A wire network of eight cells at flux 2/5 per square

· 1 1 2 ·
· 3 4 2 ·
5 6 6 2 7
5 8 · · ·

Equal digits mark the unit squares of one cell, and thin wires follow the cells' outlines. With f = 2/5 flux quanta per square, bound the lowest eigenvalue λ of (−i d/ds − a)², where a is the vector potential along a wire and junctions are Kirchhoff. In a superconductor, λ sets the Little–Parks shift of Tc.

Bounds are rounded outwards (lower ones down, upper ones up). Percentages come from the printed bounds.

From the picture's lower left corner, the junctions are at A(3, 4), B(1, 3), C(2, 3), D(3, 3), E(1, 2), F(2, 2), G(3, 2), H(4, 2), I(1, 1), J(2, 1), K(3, 1), L(4, 1), M(1, 0). A ring of length P whose flux is δ from an integer costs at least (2πδ/P)². Share out each wire's kinetic energy among rings:

cells enclosed | wires | P | flux | level | share | share×level ≥
3 | BC BE CF EF | 4 | 2/5 | π²/25 | 1/6 | 0.0657
4 | CD CF DG FG | 4 | 2/5 | π²/25 | 1/6 | 0.0657
5 | EI EM IM | 6 | 4/5 | π²/225 | 1/2 | 0.0219
7 | HL HL′ | 4 | 2/5 | π²/25 | 1/6 | 0.0657
8 | IJ IM JM | 4 | 2/5 | π²/25 | 1/6 | 0.0657
2, 4 | AD AH CD CF FG GK HL KL | 10 | 8/5 | 4π²/625 | 1/6 | 0.0105
2, 7 | AD AH DG GK HL′ KL | 10 | 8/5 | 4π²/625 | 1/3 | 0.0210
5, 6 | EF EM FG GK IJ IM JK | 10 | 8/5 | 4π²/625 | 1/3 | 0.0210
1, 3, 4 | AB AD BE DG EF FG | 8 | 8/5 | π²/100 | 1/3 | 0.0328
3, 4, 6 | BC BE CD DG EI GK IJ JK | 8 | 8/5 | π²/100 | 1/6 | 0.0164
1, 2, 3, 4, 6 | AB AH BE EI HL IJ JK KL | 12 | 18/5 | π²/225 | 1/3 | 0.0146
2, 4, 5, 6, 8 | AD AH CD CF EF EM HL JK JM KL | 16 | 18/5 | π²/400 | 1/6 | 0.0041

No wire's shares may exceed 1 in all, and each wire collects share×level from every ring through it. The phase θ is for later.

wire | cells beside it | ℓ | θ = 2πf∫x dy | share used | cost per probability
AB | 1 | 3 | −4π/5 | 2/3 | 0.0328 + 0.0146 = 0.0474
AD | 1, 2 | 1 | −12π/5 | 1 | 0.0105 + 0.0210 + 0.0328 + 0.0041 = 0.0684
AH | 2 | 3 | −32π/5 | 1 | 0.0105 + 0.0210 + 0.0146 + 0.0041 = 0.0502
BC | 1, 3 | 1 | 0 | 1/3 | 0.0657 + 0.0164 = 0.0821
BE | 3 | 1 | −4π/5 | 1 | 0.0657 + 0.0328 + 0.0164 + 0.0146 = 0.1295
CD | 1, 4 | 1 | 0 | 2/3 | 0.0657 + 0.0105 + 0.0164 + 0.0041 = 0.0967
CF | 3, 4 | 1 | −8π/5 | 2/3 | 0.0657 + 0.0657 + 0.0105 + 0.0041 = 0.1460
DG | 2, 4 | 1 | −12π/5 | 1 | 0.0657 + 0.0210 + 0.0328 + 0.0164 = 0.1359
EF | 3, 6 | 1 | 0 | 1 | 0.0657 + 0.0210 + 0.0328 + 0.0041 = 0.1236
EI | 5, 6 | 1 | −4π/5 | 1 | 0.0219 + 0.0164 + 0.0146 = 0.0529
EM | 5 | 4 | 0 | 1 | 0.0219 + 0.0210 + 0.0041 = 0.0470
FG | 4, 6 | 1 | 0 | 1 | 0.0657 + 0.0105 + 0.0210 + 0.0328 = 0.1300
GK | 2, 6 | 1 | −12π/5 | 1 | 0.0105 + 0.0210 + 0.0210 + 0.0164 = 0.0689
HL | 2, 7 | 1 | −16π/5 | 5/6 | 0.0657 + 0.0105 + 0.0146 + 0.0041 = 0.0949
HL′ | 7 | 3 | −4π | 1/2 | 0.0657 + 0.0210 = 0.0867
IJ | 6, 8 | 1 | 0 | 1 | 0.0657 + 0.0210 + 0.0164 + 0.0146 = 0.1177
IM | 5, 8 | 1 | −4π/5 | 1 | 0.0219 + 0.0657 + 0.0210 = 0.1086
JK | 6 | 1 | 0 | 1 | 0.0210 + 0.0164 + 0.0146 + 0.0041 = 0.0561
JM | 8 | 2 | −8π/5 | 1/3 | 0.0657 + 0.0041 = 0.0698
KL | 2 | 1 | 0 | 1 | 0.0105 + 0.0210 + 0.0146 + 0.0041 = 0.0502

The cheapest wire bounds the whole, so λ ≥ 0.0470, set by EM. From above, London's trial state has constant modulus. If its phase winds (1, 1, 0, 1, 1, 1, 0, 0) times around the cells, its loop currents 2πj obey Kirchhoff's equations, with lengths as resistances and winding − flux as the source:

6j₁ − j₂ − j₃ − j₄ = 1 − 4/5
−j₁ + 8j₂ − j₄ − j₆ − j₇ = 1 − 6/5
−j₁ + 4j₃ − j₄ − j₆ = −2/5
−j₁ − j₂ − j₃ + 4j₄ − j₆ = 1 − 2/5
6j₅ − j₆ − j₈ = 1 − 4/5
−j₂ − j₃ − j₄ − j₅ + 6j₆ − j₈ = 1 − 4/5
−j₂ + 4j₇ = −2/5
−j₅ − j₆ + 4j₈ = −2/5

Thus j ≈ (0.0546, −0.0044, −0.0336, 0.1655, 0.0273, 0.0455, −0.1011, −0.0818), and Σj×(right side) ≈ 0.2123. Times 4π², over the total length 30, this gives λ ≤ 0.2794. The windings (1, 1, 1, 0, 1, 1, 0, 0) give the next-lowest value, 0.2896.

Solving on each wire gives an exact count. The levels below k² number Σ⌊kℓ/π⌋ plus the negative pivots of the Hermitian matrix with diagonal Σ cot kℓ and off-diagonals −Σexp(iθ)/sin kℓ.

Here every kℓ is below π, so only the pivots count.

k | pivots, A to M | count
0.4366 | 2.68, 4.15, 5.08, 2.84, 4.17, 4.03, 3.72, 1.43, 4.65, 3.92, 3.42, 1.04, 0.0045 | 0
0.4367 | 2.68, 4.15, 5.08, 2.83, 4.16, 4.03, 3.72, 1.43, 4.65, 3.92, 3.42, 1.03, −0.0027 | 1

The count gives 0.190619 ≤ λ ≤ 0.190707. The rings reach 25% of that upper bound, and London's exceeds it by 47%.

The three methods at this and other fields:

flux f | rings' bound, best shares | λ | London's bound | windings
1/16 | 0.0294 | 0.0535 to 0.0536 | 0.0554 | (0, 0, 0, 0, 0, 0, 0, 0)
1/8 | 0.0574 | 0.112 to 0.113 | 0.151 | (0, 1, 0, 0, 0, 0, 0, 0)
3/16 | 0.0684 | 0.142 to 0.143 | 0.199 | (0, 1, 0, 0, 0, 1, 0, 0)
1/4 | 0.0629 | 0.155 to 0.156 | 0.218 | (1, 1, 0, 0, 0, 1, 0, 0)
3/8 | 0.0714 | 0.194 to 0.196 | 0.249 | (1, 1, 0, 0, 1, 1, 0, 0)
2/5 | 0.0496 | 0.190619 to 0.190707 | 0.280 | (1, 1, 0, 1, 1, 1, 0, 0)
1/2 | 0.0956 | 0.177 to 0.178 | 0.317 | (1, 2, 1, 0, 1, 1, 0, 0)